Two-dimensional He₂³⁺ at a bond length of 2, odd in x and z: a moment bootstrap for the energy, and which identities to add

An electron moves in the xz plane around two fixed nuclei on the z axis: A, of charge 2, at z = −1, and B, of charge 2, at z = 1. Its distances are a from A and b from B. E is the lowest level that is odd in x and z. In atomic units, without the constant Coulomb energy between A and B,
  H = −∇²/2 + V, with V = −2/a − 2/b.
A large variational calculation gives E ≈ −1.44807 (computed), and the continuum for this symmetry starts at 0. The task is to prove a lower bound without a basis set.

The configurations are |a − b| ≤ 2 ≤ a + b. Let c = (a² + b² − 4)/(2ab), the cosine of the angle between the directions to A and B. Also z = (a² − b²)/4. The lowest state is unique and has no nodes beyond those that its symmetry forces, so it is χ times a function of a and b that is symmetric in a and b, where χ = xz. As ∇²χ = 0, ∇²(χf) = χΔf, where Δf = ∇²f + 2∇χ·∇f/χ. Then
  |∇a|² = 1, |∇b|² = 1, ∇a·∇b = c, Δa = 2/(az) + 5/a, Δb = 5/b − 2/(bz).

Let ψ be the lowest state, ⟨X⟩ the mean of X with weight |ψ|², and g = ∇ ln(ψ/χ). For any function f, ⟨f(H − E)⟩ = 0, which after integrating by parts reads
  ⟨f|g|²/2 + f(V − E) − Δf/4⟩ = 0.
For any vector field Y, integrating by parts gives
  ⟨Y·g + div Y/2⟩ = 0,
where div includes the weight |χ|², so that div(h∇v) = ∇h·∇v + hΔv. Here Y and ∇f must stay bounded near the charges, have no jumps, and grow at most like a power, so that no boundary term is left. The bootstrap keeps a few of these identities, forgets that they come from a wave function, and allows any probability distribution of the configuration and of g that satisfies them. The bound is the lowest energy of any allowed distribution. An identity that this distribution already satisfies can't improve it alone. One that it violates may not either, if other distributions tie with it. To prove a bound, add the identities with multipliers, so that f and Y become sums. Completing the square in g gives
  ⟨f(V − E) − Δf/4 + div Y/2 − |Y|²/(2f)⟩ ≤ 0, provided that f ≥ 0.
So if the function in these brackets is nowhere negative with E₀ in place of E, then (E − E₀)⟨f⟩ ≥ 0, and E ≥ E₀. “Proved” means that this was verified rigorously for all configurations by Bernstein subdivision. Proved bounds are rounded down, and the gaps and their percentages come from the bounds and E as printed. Limits are for ε → 0⁺, and a vanishing probability can still add to a mean that is large there. The distributions are rounded, so they meet even the kept identities only to within about 3% of their terms.

Each round scans a list of 16 simple identities for single additions, taking each f with its matching Y. It also looks for groups, by adding all the identities up to some degree and, if they gain, dropping the least useful in turn. It sets aside additions that gain too little, are numerically doubtful, or would bring more than 6 new identities or 17 in all. Of the rest it keeps the one with the largest estimate of ln(old gap/new gap)/(n + 1), even if another has a better bound. Here n is the number of identities added, and the gap is to the computed E. Any other additions shown are picked afterwards, and only if their bounds are worse and don't nearly tie. The tests on the distributions also come afterwards, and play no part in the choice.

Start with (1) and (2):
  (1) f = 1: ⟨|g|²⟩/2 − 2⟨1/a⟩ − 2⟨1/b⟩ − E = 0.
  (2) Y = ∇a + ∇b: ⟨∇a·g⟩ + ⟨∇b·g⟩ + ⟨1/(az)⟩ − ⟨1/(bz)⟩ + 5⟨1/a⟩/2 + 5⟨1/b⟩/2 = 0.
With f = 1 and Y = 1.34∇a + 1.34∇b, E ≥ −3.6 is proved, which leaves a gap of 2.2 to the computed E.
The allowed distribution with the lowest energy is about this one (computed), which no wave function has:
  probability 1 at a = 1/ε + 2, b = 1/ε (far away, on the axis, on the side of B), with g = −1.34∇a − 1.34∇b
  probability 3.6ε at a = 2 + ε, b = ε (at B), with g = −1.34∇a − 1.34∇b

Round 1. Some of the candidate identities, tested on this distribution with E = −3.6:
  (3) f = ab: ⟨ab|g|²⟩/2 + ⟨a/(bz)⟩/2 − ⟨b/(az)⟩/2 − 5⟨a/b⟩/4 − 5⟨b/a⟩/4 − 2⟨a⟩ − 2⟨b⟩ − ⟨c⟩/2 − E⟨ab⟩ = 0.
    Here the left side tends to +∞.
  (4) Y = ab∇a + ab∇b: ⟨ab∇a·g⟩ + ⟨ab∇b·g⟩ − ⟨a/z⟩ + ⟨b/z⟩ + ⟨a(6 + c)⟩/2 + ⟨b(6 + c)⟩/2 = 0.
    Here the left side tends to −∞.
  (5) f = a + b: ⟨(a + b)|g|²⟩/2 − ⟨1/(az)⟩/2 + ⟨1/(bz)⟩/2 − 5⟨1/a⟩/4 − 5⟨1/b⟩/4 − 4 − 2⟨a/b⟩ − 2⟨b/a⟩ − E⟨a + b⟩ = 0.
    Here the left side tends to +∞.
  (6) Y = a∇b + b∇a: ⟨b∇a·g⟩ + ⟨a∇b·g⟩ − ⟨a/(bz)⟩ + ⟨b/(az)⟩ + 5⟨a/b⟩/2 + 5⟨b/a⟩/2 + ⟨c⟩ = 0.
    Here the left side tends to −∞.
Adding identities to those kept so far would give (computed):
  (3) and (4): E ≥ −2.12
  (5) and (6): E ≥ −1.54
Keep (5) and (6). Leaving one of them out would give, for example (computed):
  (5) alone: E ≥ −2.01
With f = 1 + 0.4a + 0.4b and Y = (1.68 + 0.5b)∇a + (1.68 + 0.5a)∇b, E ≥ −1.546 is proved, which leaves a gap of 0.098.
The allowed distribution with the lowest energy is about this one (computed), which no wave function has:
  probability 0.76 at a = 3.01, b = 1.01 (on the axis, on the side of B), with g = −0.838∇a − 1.22∇b
  probability 0.24 at a = 1.4, b = 0.6 (between A and B, on the side of B), with g = −1.1∇a − 1.32∇b

Round 2. Some of the candidate identities, tested on this distribution with E = −1.546:
  (7) Y = a∇a + b∇b: ⟨a∇a·g⟩ + ⟨b∇b·g⟩ + 6 = 0.
    Here the left side is −4.63 − 1.61 + 6.00 ≈ −0.24.
  (8) f = a² + b²: ⟨(a² + b²)|g|²⟩/2 − 6 − 2⟨a²/b⟩ − 2⟨a⟩ − 2⟨b²/a⟩ − 2⟨b⟩ − E⟨a² + b²⟩ = 0.
    Here the left side is 16.2 − 6.0 − 15.2 − 5.2 − 0.6 − 1.8 + 12.7 ≈ 0.1.
  (9) Y = a²∇a + b²∇b: ⟨a²∇a·g⟩ + ⟨b²∇b·g⟩ + ⟨a/z⟩ − ⟨b/z⟩ + 7⟨a⟩/2 + 7⟨b⟩/2 = 0.
    Here the left side is −14.1 − 1.6 + 2.0 − 0.7 + 9.2 + 3.2 ≈ −2.0.
  (10) Y = a²∇b + b²∇a: ⟨b²∇a·g⟩ + ⟨a²∇b·g⟩ − ⟨a²/(bz)⟩ + ⟨b²/(az)⟩ + 5⟨a²/b⟩/2 + 5⟨b²/a⟩/2 + ⟨ac⟩ + ⟨bc⟩ = 0.
    Here the left side is −1.6 − 14.3 − 5.4 + 0.3 + 19.0 + 0.8 + 2.0 + 0.6 ≈ 1.4.
Adding identities to those kept so far would give (computed):
  (7): E ≥ −1.517
  (8), (9) and (10): E ≥ −1.497
Keep (8), (9) and (10). Leaving one of them out would give, for example (computed):
  (8) and (9) alone: E ≥ −1.520
With f = 1 + 0.2a + 0.2b + 0.037a² + 0.037b² and Y = (1.484 + 0.21b − 0.003a² + 0.066b²)∇a + (1.484 + 0.21a + 0.066a² − 0.003b²)∇b, E ≥ −1.499 is proved, which leaves a gap of 0.051.
The allowed distribution with the lowest energy is about this one (computed), which no wave function has:
  probability 0.87 at a = 2.7, b = 1.2 (on the side of B), with g = −0.86∇a − 1.2∇b
  probability 0.13 at a = 1.7, b = 0.3 (between A and B, on the side of B), with g = −1.02∇a − 1.35∇b
  probability 0.22ε² at a = 1/ε + 2, b = 1/ε (far away, on the axis, on the side of B), with g = −0.851∇a − 0.851∇b

Round 3. Some of the candidate identities, tested on this distribution with E = −1.499:
  (4) as above.
    Here the left side is −5.25 − 5.55 − 1.92 + 0.77 + 8.46 + 3.61 ≈ 0.12.
  (11) f = a³ + b³: ⟨(a³ + b³)|g|²⟩/2 − 3⟨a/z⟩/2 + 3⟨b/z⟩/2 − 21⟨a⟩/4 − 21⟨b⟩/4 − 2⟨a³/b⟩ − 2⟨a²⟩ − 2⟨b³/a⟩ − 2⟨b²⟩ − E⟨a³ + b³⟩ = 0.
    Here the left side tends to +∞.
  (12) Y = a³∇a + b³∇b: ⟨a³∇a·g⟩ + ⟨b³∇b·g⟩ + ⟨a²/z⟩ − ⟨b²/z⟩ + 4⟨a²⟩ + 4⟨b²⟩ = 0.
    Here the left side tends to −∞.
  (3) as above.
    Here the left side is 5.52 + 1.20 − 0.15 − 3.37 − 0.51 − 5.14 − 2.17 − 0.25 + 4.65 ≈ −0.22.
  (13) Y = a³∇b + b³∇a: ⟨b³∇a·g⟩ + ⟨a³∇b·g⟩ − ⟨a³/(bz)⟩ + ⟨b³/(az)⟩ + 5⟨a³/b⟩/2 + 5⟨b³/a⟩/2 + 3⟨a²c⟩/2 + 3⟨b²c⟩/2 = 0.
    Here the left side tends to −∞.
Adding identities to those kept so far would give (computed):
  (4): E ≥ −1.494
  (3) and (4): E ≥ −1.493
  (11), (12) and (13): E ≥ −1.460
Keep (11), (12) and (13). Leaving one of them out would give, for example (computed):
  (11) and (12) alone: E ≥ −1.461
  (11) and (13) alone: E ≥ −1.468
With f = 1 + 0.4496a + 0.4496b − 0.143a² − 0.143b² + 0.017a³ + 0.017b³ and Y = (1.8654 − 0.116b − 0.13a² + 0.19b² + 0.02a³ − 0.027b³)∇a + (1.8654 − 0.116a + 0.19a² − 0.13b² − 0.027a³ + 0.02b³)∇b, E ≥ −1.46 is proved, which leaves a gap of 0.012.

Round 4. Some of the candidate identities:
  (14) Y = a²b∇b + ab²∇a: ⟨ab²∇a·g⟩ + ⟨a²b∇b·g⟩ − ⟨a²/z⟩ + ⟨b²/z⟩ + 3⟨a²⟩ + 3⟨b²⟩ + 2⟨abc⟩ = 0.
  (15) Y = a²b∇a + ab²∇b: ⟨a²b∇a·g⟩ + ⟨ab²∇b·g⟩ + 7⟨ab⟩ + ⟨a²c⟩/2 + ⟨b²c⟩/2 = 0.
Adding identities to those kept so far would give (computed):
  (3), (4) and (7): E ≥ −1.4563
  (7): no gain (meaning under about 1% of what is left to gain)
  (14): E ≥ −1.4596
  (15): no gain
Keep (3), (4) and (7). Leaving one of them out would give, for example (computed):
  (4) and (7) alone: E ≥ −1.4595
  (3) and (7) alone: E ≥ −1.4577
  (3) and (4) alone: E ≥ −1.4589
With f = 1 + 2.696a + 2.696b − 0.674a² − 0.4ab − 0.674b² + 0.08a³ + 0.08b³ and Y = (4.169 + 1.2a + 1.094b − 0.67a² − 0.4ab + 0.12b² + 0.1a³ − 0.01b³)∇a + (4.169 + 1.094a + 1.2b + 0.12a² − 0.4ab − 0.67b² − 0.01a³ + 0.1b³)∇b, E ≥ −1.4566 is proved, which leaves a gap of 0.0085.
One more round was tried, but did not end in a better proved bound.

With 13 identities, the gap is 0.40% of the first one, and 0.59% of the binding energy.